Stability against breakup of charges (+3, +1, −1, −3) of masses (1, 1, 1, 1) in a plane

Four point charges move in a continuous plane, with H = Σ pᵢ²/2mᵢ + Σᵢ<ⱼ qᵢqⱼ/rᵢⱼ and ħ = 1. Particles 1 to 4 have charges +3, +1, −1, −3 and masses 1, 1, 1, 1. E is the bottom of the spectrum, at zero total momentum. Labels such as 13 name groups of particles. Is there a bound state, and by how much?

All bounds are rounded outwards (lower ones down, upper ones up). Percentages come from the printed numbers and, except the first trial function's, are rounded down.

By the HVZ theorem the continuum starts at the lowest breakup into two fragments. A trial energy proves binding only against lower bounds on those. A fragment with no attraction counts as 0, and a pair with attraction −g/r and ν = 1/mᵢ + 1/mⱼ has −2g²/ν. Triples are bounded below by a verified local energy (Barta) or by their pairs. Upper bounds come from Gaussians or from their own breakups. Rounded outwards:
13, 24: g = 3, ν = 2, energy −9
14: g = 9, ν = 2, energy −81
23: g = 1, ν = 2, energy −1
123, 234: [−9.0139, −9.0000], not shown to be below its pair 13
124, 134: [−81.3421, −81.0000], not shown to be below its pair 14

The breakups, up to symmetry, are:
fragments | their charges | energy
14 + 23 | 0, 0 | −82
124 + 3 | +1, −1 | [−81.3421, −81.0000]
13 + 24 | +2, −2 | −18
123 + 4 | +3, −3 | [−9.0139, −9.0000]
12 + 34 | +4, −4 | 0
The lowest is 14 + 23.

A first trial function is exp(−Σ aᵢⱼrᵢⱼ²), with a₁₃ = a₂₄ = 0.024, a₁₄ = 32, a₂₃ = 0.38 and the rest zero. Its kinetic energy is Σaν ≈ (2 × 0.024 × 2 + 32 × 2 + 0.38 × 2) ≈ 64.9. Each ⟨1/r⟩ is √(2π/Ω), where Ω is the pair's resistance in a network of conductances aᵢⱼ: Ω₁₂ = Ω₃₄ = 21.48, Ω₁₃ = Ω₂₄ = 21.48, Ω₁₄ = 0.03124, Ω₂₃ = 2.551. The potential energy is 6 × 0.5408 − 6 × 0.5408 − 9 × 14.18 − 1.569 ≈ −129.2. The total, about −64.3, is 22% short of −82.0000.

Sums of such Gaussians, symmetrized and with every aᵢⱼ locally optimized as a random search adds terms, under a growing cap on their widths, give in ball arithmetic the upper bounds U. Margins are relative, and rounded down.
Gaussians | U | margin below −82.0000 | seconds
1 | −64.39 | −21.5% | 0.06
3 | −80.69 | −1.60% | 0.3
8 | −81.85 | −0.183% | 0.8
20 | −81.9909 | −0.0111% | 1.6
60 | −81.9997 | −3.66×10⁻⁴% | 2.9
200 | −82.0018 | 0.00219% | 8.6

U first passes −82.0000 with 200 Gaussians. The system is bound, by at least 0.00180. A separate splitting of H into triples gives E ≥ −82.53, so the binding energy is at most 0.530.

In the last trial state (⟨1/r⟩ is rounded so as to raise the energy, and ⟨r⟩ is uncertified):
pairs | qᵢqⱼ | ⟨1/r⟩ | ⟨r⟩ | ⟨r⟩ of the pair alone
12, 34 | +3 | 0.26575 | 9.73 | –
13, 24 | −3 | 0.27076 | 9.73 | 0.333
14 | −9 | 17.996 | 0.111 | 0.111
23 | −1 | 2.0014 | 0.999 | 1.00